Exactly solvable pieces for the spin-2 Heisenberg model on the hyperkagome lattice

Spins 2 sit on the infinite hyperkagome lattice (corner-sharing triangles in three dimensions). Its 3D cell has six sites (A1 to A6), and A4(0,1,0) is A4 shifted by (0,1,0) cells. Each cell's twelve bonds are equivalent, with J = 1: A1–A2, A1–A3, A1–A4, A1–A5, A2–A4(0,1,0), A2–A5, A2–A6(1,1,0), A3–A4, A3–A5(0,0,1), A3–A6, A4–A6(1,0,0), A5–A6(0,0,−1).
H = Σ J Sᵢ·Sⱼ counts each bond once, with ħ = 1. Bound the ground-state energy per site, e.

Decimal bounds are rounded outwards (lower ones down, upper ones up). Gaps and percentages come from the printed numbers.

Let c be the mean of ⟨S·S⟩ over the bonds. There are 2 bonds per site, so e = 2c. An operator inequality on a small piece, averaged over its symmetry copies, constrains c in any state. Minimizing e under such constraints gives a lower bound. A piece's sites are numbered as listed, and a sum of spins shares its letter with its quantum number.

Single bonds allow −6 ≤ c ≤ 4, so e ≥ −12, with the optimum c = −6.

Stars.
(a) On the four-arm star {A1, A2, A3, A4, A5}, K = S₂+S₃+S₄+S₅ and T = S₁+K give S₁·K = (1/2)T(T+1) − (1/2)K(K+1) − 3, with minimum −18 at (K, T) = (8, 6) (next −16 at (7, 5), then −14 at (6, 4)). Its four bonds give 4c ≥ −18, which the last optimum's −24 violates.
By (a), e = (1/2)(4c) ≥ −9, now at c = −9/2.

Simplices.
(b) On the triangle {A1, A2, A5}, T = S₁+S₂+S₃ gives S₁·S₂ + S₁·S₃ + S₂·S₃ = (1/2)T(T+1) − 9, with minimum −9 at T = 0 (next −8 at 1, then −6 at 2). Its three bonds give 3c ≥ −9, which the last optimum's −27/2 violates.
By (b), e = (2/3)(3c) ≥ −6, now at c = −3.

Pieces with weighted inner bonds.
(c) On the bow tie {A1, A2, A5, A3, A4}, K = S₂+S₃, L = S₄+S₅, M = K+L and T = S₁+M give 3S₁·M + 2S₄·S₅ + 2S₂·S₃ = (3/2)T(T+1) − (3/2)M(M+1) + L(L+1) + K(K+1) − 33, with minimum −42 at (K, L, M, T) = (2, 2, 4, 2), (2, 3, 5, 3) and (3, 3, 6, 4) (next −40), up to swapping like groups of sites. Its six bonds, counted with their weights, give 16c ≥ −42, which the last optimum's −48 violates.
By (c), e = (1/8)(16c) ≥ −21/4, now at c = −21/8.

Trial states give upper bounds.
Point the spins in a plane, with A1 at 0°, A2 at 120°, A3 at 120°, A4 at 240°, A5 at 240°, A6 at 0° in every cell. Then c = 4cos 120°, so e ≤ −4.
Put A4 and A5 down and A1, A2, A3 and A6 up in every cell. Then 8 of 12 bonds are antiparallel, so c = −4/3 and e ≤ −8/3 < −2.6666.
On each antiparallel bond, with i up and j down, now apply exp(−2iθ SˣᵢSʸⱼ), and write s = sin θ, u = cos θ. These gates commute, and a partner of spin S shortens a site's mean spin by u^(2S). Summing 2S over a site's partners gives m = 8 (A1, A2, A3, A6) and 16 (A4, A5). With g = uᵐ⁻¹, a gated bond's ⟨S·S⟩ is multiplied by gᵢgⱼ + s(gᵢ + gⱼ), and any other's by u^(2S) for each partner that its ends don't share:
  c = (4/3)u⁸ − (8/3)u²² − (8/3)su⁷ − (8/3)su¹⁵
At s = 0.1, c ≈ −1.6115 and e ≤ −3.2230.
Or isolate the two-arm stars {A3, A1, A6} and {A2, A5, A4(0,1,0)}, repeated in every cell. Rotation-averaged ground states make all other bonds vanish. On {A3, A1, A6}, K = S₂+S₃ and T = S₁+K give S₁·K = (1/2)T(T+1) − (1/2)K(K+1) − 3, with minimum −10 at (K, T) = (4, 2). So e ≤ (−2 × 10)/6 = −10/3 < −3.3333.

Each row keeps the pieces above it, except in the last column. Gaps run from the exact fractions above to the −4 of the coplanar state, relative to its magnitude.
pieces added | inequalities kept for these pieces (the strongest for each left side) | e ≥ | gap | e ≥ from these and single bonds
single bonds | 2 | −12.0000 | 200% | −12.0000
stars | 1 | −9.0000 | 125% | −9.0000
simplices | 1 | −6.0000 | 50% | −6.0000
pieces with weighted inner bonds | 2 | −5.2500 | 31% | −5.2500
Of the inequalities kept in all rows together, one isn't printed above, as no bound in the table needs it.

So −5.2500 ≤ e ≤ −4.0000.